Contact forces on a line: energy bounds for ABCD with masses 4 : 1 : 1 : 1

Particles on a continuous line, at zero total momentum, have H = Σpᵢ²/2mᵢ − Σgᵢⱼ δ(xᵢ − xⱼ), with ħ = 1, masses m_A = 4, m_B = 1, m_C = 1 and m_D = 1, and couplings g_AB = 3, g_AC = 3, g_AD = 2, g_BC = 2, g_BD = 0 and g_CD = 1. Bound the bottom E of the spectrum of ABCD, and test its stability.

Bounds given as decimals are rounded outwards (lower ones down, upper ones up), and decimal values of ε down. Percentages come from the printed numbers.

Pairs. If the kinetic energy is shared out as Σaᵢⱼpᵢⱼ², with pᵢⱼ conjugate to xᵢ − xⱼ, each attractive pair contributes at least −g²/4a. With μ the reduced mass, the naive a = 1/(6μ) drops the pairs' overall motion, and Hall and Post's a = (mᵢ + mⱼ)/(2μΣm) does not. Their optimized version also mixes spectators' momenta into each pᵢⱼ (particles are numbered alphabetically). Percentages are gaps to the best upper bound, relative to its size.
The attractive pairs AB, AC, AD, BC and CD get a = (5/24, 5/24, 5/24, 1/3, 1/3) and E ≥ −54/5 − 54/5 − 24/5 − 3 − 3/4 = −603/20 (125%), or a = (25/56, 25/56, 25/56, 2/7, 2/7) and E ≥ −126/25 − 126/25 − 56/25 − 7/2 − 7/8 ≥ −16.70 (25%). With p₁₂ = (p₁ − p₂)/2 + (5/18)p₃ + (34/99)p₄, p₁₃ = (p₁ − p₃)/2 + (51/190)p₂ + (53/190)p₄, p₁₄ = (p₁ − p₄)/2 + (167/396)p₂ + (13/33)p₃, p₂₃ = (p₂ − p₃)/2 − (1/75)p₁ − (1/20)p₄ and p₃₄ = (p₃ − p₄)/2 + (103/502)p₁ + (58/251)p₂, the shares can be a = (0.4904, 0.4779, 0.4605, 0.4020, 0.2584), rounded down, and E ≥ −14.93 (11%).

Orderings. Cut space into the orderings of the particles, and split each contact's g into shares y and y′ for the two orderings that meet there. In one ordering, give the particles numbers u that step up by y from left to right. Completing the squares |∂ᵢΨ + 2mᵢuᵢΨ|², with Σmu shifted to 0, absorbs those shares and leaves the energy ε = −2[Σmu² − (Σmu)²/Σm], so E ≥ min ε. One choice is y = g/2. Another is Barta's, 2mᵢuᵢ = −∂ᵢ ln ψ for ψ = exp(−Σκᵢⱼ|xᵢ − xⱼ|) with κ = μg, and then ε is ψ's local energy. Mirror images are counted together.
Here κ = 12/5 (AB), 12/5 (AC), 8/5 (AD), 1 (BC), 0 (BD) and 1/2 (CD).
ordering | ε for y = g/2 | 2mu from ψ | its ε
ABCD | −21 | −32/5, 7/5, 29/10, 21/10 | −12.51
ABDC | −69/7 | −32/5, 7/5, 11/10, 39/10 | −14.31
ACBD | −122/7 | −32/5, 9/10, 17/5, 21/10 | −13.51
ACDB | −83/7 | −32/5, 9/10, 21/10, 17/5 | −13.51
ADBC | −52/7 | −32/5, 11/10, 7/5, 39/10 | −14.31
ADCB | −83/7 | −32/5, 11/10, 19/10, 17/5 | −13.31
BACD | −111/7 | −17/5, −8/5, 29/10, 21/10 | −12.51
BADC | −75/7 | −17/5, −8/5, 11/10, 39/10 | −14.31
BCAD | −115/7 | −17/5, −19/10, 16/5, 21/10 | −11.07
BDAC | −59/7 | −17/5, −21/10, 8/5, 39/10 | −15.91
CABD | −90/7 | −39/10, −8/5, 17/5, 21/10 | −15.91
CBAD | −115/7 | −39/10, −7/5, 16/5, 21/10 | −12.07
Halving is limited by ABCD, where u = (0, 3/2, 5/2, 3) and E ≥ −2[35/2 − 7²/7] = −21 (57%). Barta's choice is limited by BDAC, and gives E ≥ −15.91 (19%).

Best shares. Maximizing min ε, with y + y′ ≥ g at each contact, is a convex problem, whose solution is rounded here. The last column compares its multipliers with the orderings' probabilities in the best one-term trial state, each rounded so that they add up to 1.
ordering | y | ε | probability
ABCD | 1.411, 0.914, −0.321 | −13.42 | 0.073 / 0.077
ABDC | 1.518, −0.203, 1.321 | −13.42 | 0.047 / 0.045
ACBD | 1.363, 1.086, −0.593 | −13.43 | 0.073 / 0.073
ACDB | 1.383, 0.468, 0.593 | −13.42 | 0.047 / 0.046
ADBC | 1.272, 0.203, 1.189 | −13.42 | 0.043 / 0.041
ADCB | 1.214, 0.532, 0.811 | −13.43 | 0.046 / 0.045
BACD | 1.589, 1.593, −0.206 | −13.42 | 0.134 / 0.141
BADC | 1.482, 0.82, 1.206 | −13.42 | 0.087 / 0.081
BCAD | 0.904, 1.407, 0.786 | −13.43 | 0.120 / 0.131
BDAC | 0.534, 1.18, 1.617 | −13.43 | 0.084 / 0.077
CABD | 1.637, 1.699, −0.534 | −13.42 | 0.131 / 0.123
CBAD | 1.096, 1.301, 0.728 | −13.42 | 0.115 / 0.120
So E ≥ −13.43, and with six decimals in y, E ≥ −13.419 (0.19%, 0.1 s).

Upper bounds. The state exp(−Σ c × gap between neighbours) is continuous if each rate c depends only on the two groups that the gap separates, and an ordering then has weight Π1/c, as does its mirror image.
Barta's ψ has c = 32/5 (A|BCD), 17/5 (B|ACD), 39/10 (C|ABD), 21/10 (D|ABC), 5 (AB|CD), 11/2 (AC|BD) and 53/10 (AD|BC), and the weighted mean of its unrounded ε gives E ≤ −13.34. Rates (6.4, 3.5, 3.8, 2.2, 5.1, 5.4, 5.5) give −13.375, and a sum of six such terms gives −13.393 (6.7 s).

Result. The same method bounds the fragments, whose energies are the break-up thresholds. For the whole cluster, −13.419 ≤ E ≤ −13.393. The thresholds obey E(ABC) ≥ −10.457, E(ACD) ≥ −6.415, E(ABD) ≥ −5.246 and E(CD) + E(AB) ≥ −3.850, and the rest are no lower than the last, so ABCD is stable by at least 2.9.